Ground-state phase diagram of the hard-core lattice gas on the body-centred tetragonal lattice

The infinite body-centred tetragonal lattice consists of the integer points (x, y, z) with all three coordinates even or all odd, with metric R² = x² + y² + 3z². Each site has an occupation n = 0 or 1, and H = Σ V nᵢnⱼ − Σ μ nᵢ, counting each pair once, with couplings labelled by symmetry class. No two particles may form a pair of class 1, 2 or 3.

class | R² | example | pairs per site
1 | 4 | (0,0,0) to (2,0,0) | 2
2 | 5 | (0,0,0) to (1,1,1) | 4
3 | 8 | (0,0,0) to (2,2,0) | 2
4 | 12 | (0,0,0) to (0,0,2) | 1
5 | 13 | (0,0,0) to (3,1,1) | 8
6 | 16 | (0,0,0) to (2,0,2), Δz = ±2 | 4

Bound the ground-state energy per site, E₀, for all real V₄, V₅, V₆ and μ.

With spatial averages θ = ⟨n⟩ and P = ⟨nᵢnⱼ⟩, the energy per site is E = −μθ + V₄P₄ + 8V₅P₅ + 4V₆P₆. An inequality that holds in every state of a small cluster can be averaged over all the cluster's symmetry images. That makes it a linear constraint on these moments in any configuration, periodic or not. Below, a, b, c, … are the values on a cluster's sites, in order, and brackets give the classes of their pairs.

On the tetrahedron a (0,0,0), b (2,0,0), c (0,2,0), d (0,0,2) [ab, ac, bc excluded; ad in class 4; bd, cd in 6], the integer N = a+b+c−d has ⟨N⟩ = 2θ and ⟨N²⟩ = 4θ − 2P₄ − 4P₆, so N(N−1) ≥ 0 gives L₁ = θ − P₄ − 2P₆ ≥ 0.
On the tetrahedron a (1,1,−1), b (0,0,0), c (0,2,0), d (3,1,1) [ab, ac, bc excluded; bd, cd in 5; ad in 6], N = a+b+c−d has ⟨N⟩ = 2θ and ⟨N²⟩ = 4θ − 4P₅ − 2P₆, so N(N−1) ≥ 0 gives L₂ = θ − 2P₅ − P₆ ≥ 0.
On a (0,0,0), b (2,0,0), c (0,2,0), d (−1,−1,1), e (1,−1,1), f (−1,1,1), g (1,1,1), k (0,0,2) [ab, ac, ad, ae, af, ag, bc, be, bg, cf, cg, de, df, dg, dk, ef, eg, ek, fg, fk, gk excluded; ak in 4; bd, bf, cd, ce in 5; bk, ck in 6], N = a+b+c+d+e+f+g+k has ⟨N⟩ = 8θ and ⟨N²⟩ = 8θ + 2P₄ + 8P₅ + 4P₆, so (N−1)(N−2) ≥ 0 gives L₃ = 1 − 8θ + P₄ + 4P₅ + 2P₆ ≥ 0.
On a (0,0,0), b (2,0,0), c (0,2,0), d (2,2,0), e (1,−1,1), f (−1,1,1), g (3,1,1), k (1,3,1), l (0,0,2), m (2,0,2), o (0,2,2), p (2,2,2), add these lines, whose means follow the arrows:
  e + f + g + k → 4θ
  al + bm + co + dp → 4P₄
  −(ag + ak + bf + bk + ce + cg + de + df + eo + ep + fm + fp + gl + go + kl + km) → −16P₅
  am + ao + bl + bp + cl + cp + dm + do → 8P₆
Over 63 allowed states the least sum is 0, so L₄ = θ + P₄ − 4P₅ + 2P₆ ≥ 0.
On a (0,0,0), b (2,0,0), c (0,2,0), d (2,2,0), e (−1,−1,1), f (1,−1,1), g (3,−1,1), k (−1,1,1), l (1,1,1), m (3,1,1), o (0,0,2), p (2,0,2), r (0,2,2), s (2,2,2), add:
  −(a + b + c + d + o + p + r + s) − 2(f + k + l + m) → −16θ
  am + bk + ce + cf + cm + df + dg + dk + er + fr + fs + gs + kp + ks + mo + mr → 16P₅
  2km − 2eg → 0, in a further class 6′, with R² = 16
Over 103 allowed states the least sum is −2, so L₅ = 1 − 8θ + 8P₅ ≥ 0.
On a (1,1,−1), b (0,0,0), c (2,0,0), d (0,2,0), e (2,2,0), f (1,−1,1), g (−1,1,1), k (1,1,1), l (3,1,1), m (1,3,1), o (0,0,2), p (2,0,2), r (0,2,2), s (2,2,2), add:
  −(f + g + l + m) − 2(a + b + c + d + e + k) → −16θ
  2ak + bo + cp + dr + es → 6P₄
  bl + bm + cg + cm + df + dl + ef + eg − (fr + fs + gp + gs + lo + lr + mo + mp) → 0, in class 5
  2(af + ag + al + am) + bp + br + co + cs + do + ds + ep + er → 16P₆
Over 84 allowed states the least sum is −2, so L₆ = 1 − 8θ + 3P₄ + 8P₆ ≥ 0.

These, with the obvious P₄ ≥ 0, P₅ ≥ 0 and P₆ ≥ 0, enclose a polytope with 9 vertices. As E is linear, its least value at a vertex bounds E₀ from below.

vertex | k with Lₖ = 0 | θ | P₄ | P₅ | P₆ | E
I | 1, 2, 4 | 0 | 0 | 0 | 0 | 0
II | 1, 2, 3, 4, 6 | 1/5 | 1/5 | 1/10 | 0 | (V₄ + 4V₅ − μ)/5
III | 1, 3, 5 | 1/6 | 1/6 | 1/24 | 0 | (V₄ + 2V₅ − μ)/6
IV | 2, 3, 4, 6 | 1/6 | 0 | 1/16 | 1/24 | (3V₅ + V₆ − μ)/6
V | 1, 2, 3, 5 | 1/6 | 0 | 1/24 | 1/12 | (2V₅ + 2V₆ − μ)/6
VI | 1, 5 | 1/8 | 1/8 | 0 | 0 | (V₄ − μ)/8
VII | 4, 6 | 1/8 | 0 | 1/32 | 0 | (2V₅ − μ)/8
VIII | 1, 5 | 1/8 | 0 | 0 | 1/16 | (2V₆ − μ)/8
IX | 3, 5, 6 | 1/8 | 0 | 0 | 0 | −μ/8

Periodic structures realize these:
I: the empty lattice.
II: particles only where 2x + y ≡ 0 mod 5 (5-site cell, space group I4/m).
III: particles only where 3x − y ≡ 0 mod 12 (6-site cell, space group C2/m).
IV: particles only where x − 4y + z ≡ 0 mod 12 (6-site cell, space group P-1).
V: particles only where 3x + 2y + 3z ≡ 0 mod 12 (6-site cell, space group C2/m).
VI: particles only at (0,0,0), with periods (0,0,2), (4,0,0), (0,4,0) (8-site cell, space group P4/mmm).
VII: particles only at (0,0,0), with periods (3,−1,−1), (−1,3,−1), (2,2,2) (8-site cell, space group C2/m).
VIII: particles only at (0,0,0), with periods (4,0,0), (2,0,2), (0,4,0) (8-site cell, space group Cmmm).
IX: particles only at (0,0,0), with periods (4,0,0), (0,4,0), (2,2,2) (8-site cell, space group I4/mmm).

As all 9 are realized, the bound is always exact. A realized vertex is a ground state wherever no adjacent vertex (in brackets) is lower, for example:
VII: μ ≥ 2V₅ (I), 8V₄ + 22V₅ ≥ 3μ (II), 6V₅ + 4V₆ ≥ μ (IV), V₅ ≤ 0 (IX).
VIII: μ ≥ 2V₆ (I), 8V₅ + 2V₆ ≥ μ (V), V₄ ≥ 2V₆ (VI), V₆ ≤ 0 (IX).
IX: μ ≥ 0 (I), 8V₄ + 32V₅ ≥ 3μ (II), 4V₄ + 8V₅ ≥ μ (III), 12V₅ + 4V₆ ≥ μ (IV), 8V₅ + 8V₆ ≥ μ (V), V₄ ≥ 0 (VI), V₅ ≥ 0 (VII), V₆ ≥ 0 (VIII).

The last table starts from the box in which each moment has its own range, and admits the Lₖ by cluster size. It counts the region's vertices and those that a structure realizes. The searches whose results were kept took 2 s, with candidate clusters and inequalities already listed.

inequalities | vertices | realized | relative volume
none | 16 | 1 | 79700
up to 4 sites | 7 | 1 | 2080
up to 8 sites | 7 | 4 | 1.25
up to 12 sites | 8 | 5 | 1.08
up to 14 sites | 9 | 9 | 1.00